Boundary terms in a cluster bound for the extended Hubbard model on a chain with four-rings, pentagons and five sites per cell at n = 1/2

Spin-½ electrons move on an infinite one-dimensional lattice with sites A, B, C, D and E in each cell. Each cell's bonds, with the far end's cell offset in brackets, are of four types:
  α: A–B, A–E
  β: B–D, D–E
  γ: C–E, B–C(1)
  δ: A–A(1)
Coordination numbers are 4 for A, 3 for B and E, and 2 for C and D.

  H = Σ_bonds [−t T_ij + V n_i n_j] + Σ_sites U d_i,

with T_ij = Σ_σ (c†_iσ c_jσ + h.c.), n_i = n_i↑ + n_i↓ and d_i = n_i↑ n_i↓. Here t = 1, V = 1 and U = 3. There are n = 1/2 electrons per site, or 5/2 per cell, and e is the ground-state energy per site.

Take the clusters I = A0 B0 D0 C1 and II = A0 B0 E0 A1, with sites numbered 1 to 4 in that order. Sites are named by position, so B1 is site B of cell 1. Which equalities between the means of equivalent operators raise their lower bound on e most, starting from equal weights?

Bounds are rounded outwards (lower ones down, upper ones up). Gaps and percentages come from the printed numbers.

Averaging a ground state over the lattice's symmetries keeps its energy and gives equivalent terms equal means. The equivalent sites are B ~ E. So if a cluster operator h has the same total coefficient, for each type of term, as one cell of H − μ Σ n_i, then 5e − 2.5μ = ⟨h⟩, which is at least the lowest level λ of h over all sectors of particle number and Sᶻ. Each bound has its own best μ, and a cluster's means refer to a mixture of the lowest states of h with the right density. Cluster I has the bonds α 12, β 23, γ 24. Cluster II has the bonds α 12 13, δ 14. Equal weights on all their symmetric copies give
  h on I = −(2/3) T_12 − 2(T_23 + T_24) + d_1 + 2 d_2 + 3(d_3 + d_4) + (2/3) n_1 n_2 + 2(n_2 n_3 + n_2 n_4) − μ[(1/3) n_1 + (2/3) n_2 + (n_3 + n_4)],
  h on II = −(2/3)(T_12 + T_13) − T_14 + (d_1 + d_4) + 2(d_2 + d_3) + (2/3)(n_1 n_2 + n_1 n_3) + n_1 n_4 − μ[(1/3)(n_1 + n_4) + (2/3)(n_2 + n_3)],
and, adding the two λ, e ≥ −1.2381 at μ ≈ 0.11. The largest sector has 36 states. Some of the means that should agree are (uncertified)
  d_1 in I 0.002, d_1 in II 0.189, d_4 in II 0.042;
  d_2 in I 0.202, d_2 in II 0.008, d_3 in II 0.008;
  T_12 in I 0.694, T_12 in II 1.027, T_13 in II 1.027;
  n_1 n_2 in I 0.063, n_1 n_2 in II 0.137, n_1 n_3 in II 0.137;
  n_1 in I 0.140, n_1 in II 0.849, n_4 in II 0.500;
  n_2 in I 0.872, n_2 in II 0.326, n_3 in II 0.326.

Upper bounds come from trial states. Uncorrelated sites, filled at random so as to minimize just the on-site terms, have energy 0.35. A Hartree–Fock state in a doubled cell (local spins up to 0.17, a net spin of 0.05 per site, densities that differ by up to 0.06 on equivalent sites) gives e ≤ −0.6445. Matrix-product states of bond dimension 16, 40 and 100 give e ≤ −0.6858, −0.7004 and −0.7044. A gap is the distance from a lower bound to −0.7044, relative to the energy 0.35 + 0.7044 = 1.0544 gained over the uncorrelated sites.

If operators F and G are equivalent in the lattice, a multiple of F − G may be added to h, and the best one forces ⟨F⟩ = ⟨G⟩. We write X_ij = Σ_σ (c†_iσ c_jσ + h.c.) n_i,−σ and Y_ij = Σ_σ (c†_iσ c_jσ + h.c.)(n_i,−σ − n_j,−σ)². For the five types of operator whose means disagree most, among simple ones on up to three orbitals, imposing just the most violated relation gives
  n_1 in II − n_1 in I, with mean 0.709: e ≥ −1.1597;
  n_2 in I − n_2 in II, with mean 0.546: e ≥ −1.1780;
  X_13 in II − X_12 in I, with mean 0.424: e ≥ −1.1925;
  T_13 in II − T_12 in I, with mean 0.333: e ≥ −1.2264;
  X_14 in II − X_41 in II, with mean 0.287: e ≥ −1.2228.
Each step below makes such trials and keeps the best, reoptimizing all coefficients. An arrow is a translation, and ~ another symmetry.
step | F | G | their sites | ⟨F⟩, ⟨G⟩ before | both after | lower bound | its rise as a share of the starting gap
1 | n_1 in II | n_1 in I | A0 → A0 | 0.849, 0.140 | 0.541 | −1.1597 | 15%
2 | d_2 in I | d_3 in II | B0 ~ E0 | 0.157, 0.008 | 0.090 | −1.1184 | 7.7%
3 | X_21 in I | X_21 in II | B0 A0 → B0 A0 | 0.362, 0.071 | 0.282 | −1.0929 | 4.8%
4 | Y_12 in II | Y_12 in I | A0 B0 → A0 B0 | 0.637, 0.455 | 0.546 | −1.0812 | 2.2%
5 | n_1 n_2 in I | n_1 n_3 in II | A0 B0 ~ A0 E0 | 0.192, 0.131 | 0.162 | −1.0782 | 0.6%
6 | n_1 in II | n_4 in II | A0 → A1 | 0.503, 0.430 | 0.486 | −1.0771 | 0.2%
7 | T_12 in I | T_12 in II | A0 B0 → A0 B0 | 1.030, 0.976 | 1.009 | −1.0750 | 0.4%
8 | n_2 in I | n_3 in II | B0 ~ E0 | 0.537, 0.486 | 0.526 | −1.0736 | 0.3%
9 | n_1 n_3 in II | n_1 n_2 in II | A0 E0 ~ A0 B0 | 0.155, 0.132 | 0.145 | −1.0724 | 0.2%

At step 2 the largest mismatch, 0.370 between n_2 in I and n_3 in II, would have gained 0.0192, against 0.0413 for the one kept. Steps 3 and 4 bring in operators that h did not contain. Rounded to three decimals, the final certificate, at μ = −0.585, adds to h
  0.651(n_1 in II − n_1 in I) + 2.048(d_2 in I − d_3 in II) + 1.389(X_21 in I − X_21 in II) + 0.652(Y_12 in II − Y_12 in I) + 0.885(n_1 n_2 in I − n_1 n_3 in II) + 0.298(n_1 in II − n_4 in II) + 0.39(T_12 in I − T_12 in II) + 0.412(n_2 in I − n_3 in II) + 0.501(n_1 n_3 in II − n_1 n_2 in II).
With 0, 1, 2, … electrons the lowest levels are about 0.00, −2.16, −2.253, −1.87, −0.78, 2.18, 6.17, 19.38, 36.29 on I; 0.00, −1.07, −1.647, −1.48, −1.32, −0.62, 0.81, 5.74, 12.56 on II. The proved minima give e ≥ [−2.2528 − 1.6474 − 0.585 × 2.5]/5 ≥ −1.0726. A separate certificate, not shown, has less rounded coefficients, and its own minima over all particle numbers give −1.0724.

Optimizing the weights of H's terms imposes 12 relations and gives −1.0720. Whole families, with S_i the spin at i, P_ij = c†_i↑ c†_i↓ c_j↓ c_j↑ + h.c., S_ij = ½ c†_i σ c_j + h.c. (σ being the Pauli matrices) and R_kij = c†_k↑ c†_k↓ (c_i↓ c_j↑ + c_j↓ c_i↑) + h.c., add to that:
family | more relations | lower bound | share of that gap closed
+ the families on up to two orbitals together | 20 | −1.0719 | 0.03%
+ the families on up to three orbitals together | 26 | −1.0719 | 0.03%
The families P_ij, X_ij, Y_ij, n_i d_j, S_i·S_j, d_i d_j, n_k T_ij, S_k·S_ij, R_kij, d_k T_ij, n_k S_i·S_j and d_k S_i·S_j, with 26 relations in all, gain next to nothing alone and have no row. The last row took <0.1 s from a warm start, and the nine chosen relations reach 99.7% of its gain over their starting point.

The gap 0.3675 of the best bound splits among the terms of H by the difference of their uncertified means:
term | coefficient per site | mean in the bound | in the best trial state | part of the gap
d_i on A | 0.6 | 0.0433 | 0.0199 | −0.014
T_ij on α bonds | −0.4 | 0.9849 | 0.7276 | 0.103
T_ij on β bonds | −0.4 | 0.9783 | 0.8743 | 0.042
n_i n_j on β bonds | 0.4 | 0.1291 | 0.1659 | 0.015
T_ij on γ bonds | −0.4 | 0.9783 | 0.7580 | 0.088
n_i n_j on γ bonds | 0.4 | 0.1291 | 0.1705 | 0.017
T_ij on δ bonds | −0.2 | 0.9821 | 0.3455 | 0.127
Five smaller terms, not listed, make up −0.010.

Result: −1.0719 ≤ e ≤ −0.7044, a gap of 35%. The lower bound comes from adding the families on up to two orbitals together, by a separate certificate that is not shown. The best mean-field energy found, −0.6445, is too high by 0.0599 to 0.4274.